Electron capture from hydrogen (n = 4) into B⁴⁺ (n = 15)

An electron in ℝ³ has H = −½Δ − 5/r_A − 1/r_B in atomic units, with A and B fixed R apart. In ξ = (r_A+r_B)/R and η = (r_B−r_A)/R, the level 16uδ of BH⁵⁺ has axial angular momentum m = 2, no node in ξ and 13 nodes in η, and 17vδ has one more in η (the names are those of the united atom). How close do their energies E come for 120 ≤ R ≤ 180?

Bounds are rounded outwards (lower ones down, upper ones up). Percentages and the tables' bounds on the gap come from the printed numbers.

A's n = 15 parabolic state with n₁ = 0, n₂ = 12 has E ≈ −1/18 − 1/R − 54/R² − 2880/R³, and B's n = 4 state with n₂ = 1 has E ≈ −1/32 − 5/R − 30/R² + 360/R³. To order 1/R these uncertified curves meet at 4/(7/288) = 165, and with all their terms at 152. Their combinations have 12 + 1 = 13 or 14 nodes in η.

With E = −2p²/R², 2r_Ar_B(H−E) is the sum of X = −∂(ξ²−1)∂ + 4/(ξ²−1) + p²(ξ²−1) − 6Rξ on ξ > 1 and Y = −∂(1−η²)∂ + 4/(1−η²) + p²(1−η²) − 4Rη on |η| < 1. Both levels use X's lowest eigenvalue α, with Y's 14th or 15th β. Those never coincide, so 16uδ and 17vδ can't cross. As α + β grows with p and vanishes at a level, the level is above a trial energy exactly when α + β > 0 there. On Laguerre and Legendre series, X and Y are diagonal plus a sum of squares. Dropping the squares beyond a cut gives exact floors under α and β, and zeroing the coefficients beyond it gives ceilings.
At R = 149.72 and p = 27.222, 16uδ has α ≤ −789.05 and β ≤ 789.01, so α + β ≤ −0.04, and 17vδ has α ≥ −789.06 and β ≥ 789.13, so α + β ≥ 0.07. In Y, 741.0(1−η²) − 598.9η crests at η = −0.40 with the value 862.0, 73.0 above 16uδ's β ≈ 789.0, so the electron has to tunnel from B to A.

At 149.72, cuts at N Laguerre and L Legendre terms give:
N | L | 16uδ | 17vδ | apart by at least | time
3 | 29 | [−0.107, −0.066] | [−0.105, −0.060] | overlap | 20 ms
3 | 32 | [−0.0890, −0.0661] | [−0.0835, −0.0633] | overlap | 20 ms
3 | 35 | [−0.0681, −0.0661] | [−0.0671, −0.0653] | overlap | 20 ms
4 | 38 | [−0.06648, −0.06611] | [−0.06613, −0.06602] | overlap | 20 ms
4 | 41 | [−0.066136, −0.066122] | [−0.066116, −0.066103] | 0.000006 | 20 ms
5 | 45 | [−0.0661243, −0.0661241] | [−0.0661054, −0.0661052] | 0.0000187 | 30 ms

From 120 to 180 the two trade places. The last column has each one's probability (uncertified) of being on B's side of the crest in Y's potential.
R | 16uδ | 17vδ | gap ≤ | on B
120 | [−0.0755, −0.0754] | [−0.0716, −0.0715] | 0.0040 | 0.97, 0.12
149.4 | [−0.066196, −0.066195] | [−0.066150, −0.066149] | 4.7×10⁻⁵ | 0.95, 0.05
149.6 | [−0.066149, −0.066148] | [−0.066125, −0.066124] | 2.5×10⁻⁵ | 0.81, 0.19
149.72 | [−0.06612421, −0.06612420] | [−0.06610525, −0.06610524] | 1.90×10⁻⁵ | 0.48, 0.52
149.8 | [−0.066112, −0.066111] | [−0.066090, −0.066089] | 2.3×10⁻⁵ | 0.25, 0.75
150 | [−0.066085, −0.066084] | [−0.066044, −0.066043] | 4.2×10⁻⁵ | 0.05, 0.95
180 | [−0.0636, −0.0635] | [−0.0600, −0.0599] | 0.0037 | <0.01, >0.99

A table says nothing between its rows, but the product RE falls as R grows, by the virial theorem. So on a stretch [x, y] the gap is at least (y × 17vδ's floor at y − x × 16uδ's ceiling at x)/y. For instance,
on [170.3, 180], (170.3×0.0641 − 180×0.06)/180 ≥ 0.000645;
on [163.8, 170.3], (163.8×0.0647 − 170.3×0.0618)/170.3 ≥ 0.000430;
on [159.4, 163.8], (159.4×0.0651 − 163.8×0.063)/163.8 ≥ 0.000351;
on [149.729, 149.756], (149.729×0.0661225 − 149.756×0.0660985)/149.756 ≥ 1.20×10⁻⁵;
on [149.702, 149.729], (149.702×0.0661275 − 149.729×0.0661036)/149.729 ≥ 1.19×10⁻⁵;
on [149.674, 149.702], (149.674×0.0661329 − 149.702×0.0661085)/149.702 ≥ 1.20×10⁻⁵;
on [123.6, 132.3], (123.6×0.074 − 132.3×0.0687)/132.3 ≥ 0.000433;
on [120, 123.6], (120×0.0754 − 123.6×0.0706)/123.6 ≥ 0.00260.
38 stretches prove a gap of at least 1.00×10⁻⁵, 65 stretches (2.7 s) prove 1.75×10⁻⁵, and 109 stretches (4.1 s) prove 1.86×10⁻⁵. So the least gap is in [1.86×10⁻⁵, 1.90×10⁻⁵], which fixes it to 2.2%; its top end is 0.061% of hydrogen's n = 4 binding energy.

The slopes of the two series differ by 4/R² − 48/R³ − 9720/R⁴ = 0.000144 at R = 150. With that, Landau–Zener theory (no bound) gives even odds of capture in one passage at the radial speed π(1.90×10⁻⁵)²/(2 ln 2 × 0.000144) = 5.7×10⁻⁶.